An electron outside a charged metal sphere

The sphere has radius a = 3 and charge 1, and the electron has ℓ = 0. At height z, with the centrifugal term included, v = 0.25/z − 0.25/(z + 6) − 1.5/(z + 3)² + 1/(z + 3). In atomic units H = −½ d²/dz² + V on the continuum z > 0, with a hard wall at 0 and V = −v. Enclose E, the second level.

Bounds are rounded outwards (lower ones down, upper ones up). Gaps come from the printed numbers.

Near 0, v ≈ 0.25/z + 0.125, and far out v ≈ 1/(z + 3) + 13.5/(z + 3)⁴.

Some values, each from the unrounded v:
z | z·v | V
0.4 | 0.300 | −0.750
1 | 0.371 | −0.371
3 | 0.542 | −0.181
6 | 0.681 | −0.113
9 | 0.756 | −0.0840
10 | 0.774 | −0.0774
20 | 0.871 | −0.0435
30 | 0.909 | −0.0303
60 | 0.952 | −0.0159

Temple's E ≥ ⟨H⟩ − variance/(ρ − ⟨H⟩) needs a floor ρ under all but two levels. Counting nodes in a staircase below V gives ρ = −0.0294.

Lehmann's and Ritz's bounds from z (1 + (α − 0.25)z)exp(−αz), with a geometric sequence of α chosen afresh in each row. The moments (uncertified) are Ritz's, and the variance is that of the mixture with the highest Temple bound. Gaps are relative to the binding at the best upper bound.
functions | first α | ratio | ⟨z⟩ | ⟨v⟩ | variance | lower | upper | gap/binding | seconds, given the α
2 | 0.24 | 1.3 | 13.0 | 0.0781 | 4.1e-6 | −0.05029 | −0.05009 | 0.0040 | 0.1
3 | 0.24 | 1.5 | 12.4 | 0.0817 | 1.1e-7 | −0.0502082 | −0.0502033 | 9.8e-5 | 0.02
4 | 0.3 | 1.2 | 12.3 | 0.0817 | 4.5e-7 | −0.050213 | −0.050201 | 2.4e-4 | 0.02
6 | 0.3 | 1.2 | 12.4 | 0.0816 | 2.5e-8 | −0.05020468 | −0.05020438 | 6.0e-6 | 0.03
9 | 0.2 | 1.2 | 12.4 | 0.0816 | 1.6e-10 | −0.0502044680 | −0.0502044608 | 1.4e-7 | 0.04

So −0.0502044680 ≤ E ≤ −0.0502044608. Half of the variance comes from z < 8.2 with two functions, and from z < 2.2 with 9. The state is bound by about 1370 meV, 0.66 nm above the wall on average.

Some low levels:
level | lower | upper
1 | −0.115282 | −0.115281
2 | −0.050205 | −0.050204
3 | −0.028637 | −0.028636
4 | −0.018572 | −0.018570